Exactly solvable pieces for the spin-1 Heisenberg model on the ruby lattice with the diameters of its hexagons, J = (1, 1, 1)

Spins 1 sit on the infinite ruby lattice with the diameters of its hexagons. Its 2D cell has six sites (A1 to A6), and A3(0,1) is A3 shifted by (0,1) cells. Each cell's 15 bonds form three symmetry classes:
class 1, J₁ = 1: A1–A4, A1–A5, A2–A3, A2–A6, A3–A6, A4–A5 (making triangles)
class 2, J₂ = 1: A1–A2, A1–A3(0,1), A2–A4(−1,0), A3–A5(−1,0), A4–A6(0,1), A5–A6 (making hexagons)
class 3, J₃ = 1: A1–A6(−1,1), A2–A5(−1,1), A3–A4(−1,−1) (diameters, making dimers)
H = Σ J Sᵢ·Sⱼ counts each bond once, with ħ = 1. Bound the ground-state energy per site, e.

Decimal bounds are rounded outwards (lower ones down, upper ones up). Gaps and percentages come from the printed numbers.

Let cₖ be the mean of ⟨S·S⟩ over class k. The classes have 1, 1 and 1/2 bonds per site, so e = c₁ + c₂ + (1/2)c₃. An operator inequality on a small piece, averaged over its symmetry copies, constrains c₁, c₂ and c₃ in any state. Minimizing e under such constraints gives a lower bound. A piece's sites are numbered as listed, and a sum of spins shares its letter with its quantum number.

Single bonds allow −2 ≤ c₁, c₂, c₃ ≤ 1, so e ≥ −5, with the optimum c = (−2, −2, −2).

Stars.
(a) On the five-arm star {A1, A2, A4, A5, A3(0,1), A6(−1,1)}, K = S₂+…+S₆ and T = S₁+K give S₁·K = (1/2)T(T+1) − (1/2)K(K+1) − 1, with minimum −6 at (K, T) = (5, 4) (next −5 at (4, 3), then −4 at (3, 2)). Its bonds 1–3, 1–4 (class 1), 1–2, 1–5 (class 2) and 1–6 (class 3) give 2c₁ + 2c₂ + c₃ ≥ −6, which the last optimum's −10 violates.
By (a), e = (1/2)(2c₁ + 2c₂ + c₃) ≥ −3, now at c = (−1, −1, −2).

Simplices.
(b) On the triangle {A1, A4, A5}, T = S₁+S₂+S₃ gives S₁·S₂ + S₁·S₃ + S₂·S₃ = (1/2)T(T+1) − 3, with minimum −3 at T = 0 (next −2 at 1, then 0 at 2). Its three bonds of class 1 give 3c₁ ≥ −3, which the last optimum's −3 just meets.
They gain nothing, as c = (−1, −1, −2) still satisfies the one inequality kept for these pieces.

Complete multipartite pieces.
(c) On the square {A1, A6, A2, A5} (opposite corners first), K = S₁+S₂, L = S₃+S₄ and T = K+L give K·L = (1/2)T(T+1) − (1/2)L(L+1) − (1/2)K(K+1), with minimum −6 at (K, L, T) = (2, 2, 0) (next −5 at (2, 2, 1)). Its bonds 1–4, 2–3 (class 1) and 1–3, 2–4 (class 2) give 2c₁ + 2c₂ ≥ −6, which the last optimum's −4 satisfies.
They gain nothing, as c = (−1, −1, −2) still satisfies all 4 inequalities kept for these pieces. The others aren't listed here.

Pieces with weighted inner bonds.
(d) On the 6-site piece {A1, A2, A3(0,1), A6(−1,1), A4, A5}, K = S₅+S₆, L = S₂+S₃+S₄+K and T = S₁+L give 2S₁·L + S₅·S₆ = T(T+1) − L(L+1) + (1/2)K(K+1) − 4, with minimum −11 at (K, L, T) = (1, 4, 3) and (2, 5, 4) (next −10 at (0, 3, 2)). Its bonds 1–5, 1–6, 5–6 (class 1), 1–2, 1–3 (class 2) and 1–4 (class 3), counted with their weights, give 5c₁ + 4c₂ + 2c₃ ≥ −11, which the last optimum's −13 violates.
The new optimum also rests on a piece of an earlier kind.
(e) On the three-arm star {A1, A2, A3(0,1), A6(−1,1)}, K = S₂+S₃+S₄ and T = S₁+K give S₁·K = (1/2)T(T+1) − (1/2)K(K+1) − 1, with minimum −4 at (K, T) = (3, 2) (next −3 at (2, 1), then −2 at (1, 0)). Its bonds 1–2, 1–3 (class 2) and 1–4 (class 3) give 2c₂ + c₃ ≥ −4, which the last optimum's −4 just meets.
By (e) and (d), e = (1/10)(2c₂ + c₃) + (1/5)(5c₁ + 4c₂ + 2c₃) ≥ −2/5 − 11/5 = −13/5, now at c = (−3/5, −1, −2).

Trial states give upper bounds.
Point the spins in a plane, with A1 at 0°, A2 at 180°, A3 at 60°, A4 at 240°, A5 at 120°, A6 at 300°, and turn them by 240° and 120° per cell along the two axes. Then c₁ = cos 120°, c₂ = cos 180° and c₃ = cos 180°, so e ≤ −2.
Put A2 and A5 down and A1, A3, A4 and A6 up, reversing with each step along the second axis. Then 4 of 6, 6 of 6 and 3 of 3 bonds are antiparallel, so c = (−1/3, −1, −1) and e ≤ −11/6 < −1.8333.
On each antiparallel bond, with i up and j down, now apply exp(−2iθ SˣᵢSʸⱼ), and write s = sin θ, u = cos θ. These gates commute, and a partner of spin S shortens a site's mean spin by u^(2S). Summing 2S over a site's partners gives m = 8 (A1, A3, A4, A6) and 10 (A2, A5). With g = uᵐ⁻¹, a gated bond's ⟨S·S⟩ is multiplied by gᵢgⱼ + s(gᵢ + gⱼ), and any other's by u^(2S) for each partner that its ends don't share:
  c₁ = (1/3)u¹² − (2/3)u¹⁶ − (2/3)su⁷ − (2/3)su⁹
  c₂ = −(1/3)u¹⁴ − (2/3)u¹⁶ − (4/3)su⁷ − (2/3)su⁹
  c₃ = −(2/3)u¹⁴ − (1/3)u¹⁸ − (4/3)su⁷ − (2/3)su⁹
At s = 0.13, c ≈ (−0.44267, −1.12110, −1.12118) and e ≤ −2.1243.
Or isolate the complete bipartite graph of 3 + 3 sites {A1, A4(−1,0), A5(−1,1), A2, A3(0,1), A6(−1,1)}, repeated in every cell. Rotation-averaged ground states make all other bonds vanish. On {A1, A4(−1,0), A5(−1,1), A2, A3(0,1), A6(−1,1)}, K = S₁+S₂+S₃, L = S₄+S₅+S₆ and T = K+L give K·L = (1/2)T(T+1) − (1/2)L(L+1) − (1/2)K(K+1), with minimum −12 at (K, L, T) = (3, 3, 0). So e ≤ (−12)/6 = −2.

Each row keeps the pieces above it, except in the last column. Gaps run from the exact fractions above to the −2.1243 of the gated state, relative to its magnitude.
pieces added | inequalities kept for these pieces (the strongest for each left side) | e ≥ | gap | e ≥ from these and single bonds
single bonds | 6 | −5.0000 | 135% | −5.0000
stars | 13 | −3.0000 | 41% | −3.0000
simplices | 1 | −3.0000 | 41% | −4.0000
complete multipartite pieces | 4 | −3.0000 | 41% | −4.0000
pieces with weighted inner bonds | 22 | −2.6000 | 22% | −2.8000
The last column also rests on:
  for simplices, e = c₂ + (1/2)c₃ + (1/3)(3c₁) ≥ −2 − 1 − 1 = −4
  for complete multipartite pieces, e = (1/2)c₃ + (1/2)(2c₁ + 2c₂) ≥ −1 − 3 = −4
  for pieces with weighted inner bonds, e = (1/5)c₂ + (1/10)c₃ + (1/5)(5c₁ + 4c₂ + 2c₃) ≥ −2/5 − 1/5 − 11/5 = −14/5
Of the inequalities kept in all rows together, 35 aren't printed above, as no bound in the table needs them.

So −2.6000 ≤ e ≤ −2.1243. The gated state leaves slack 0.6366 in (e) and 2.0599 in (d). Multiplied by 1/10 and 1/5, that is 13% and 87% of the gap of 0.4757. With e ≤ −2.1243, the inequalities above force −1.000 ≤ c₁ ≤ −0.124; c₂ ≤ −0.124.

Varying J₂ alone also uses:
  2c₂ ≥ −3, from equal weights on the two-arm star {A1, A2, A3(0,1)}
  5c₁ + 2c₃ ≥ −7, from weights 2 (1–2, 1–3, 1–4) and 1 (3–4) on the tailed triangle {A1, A6(−1,1), A4, A5}
The bound is then a broken line:
J₂ | optimal c | e ≥
0 to 1 | (−3/5, −1, −2) | −8/5 − J₂
1 to 2 | (−3/5, −3/2, −1) | −11/10 − (3/2)J₂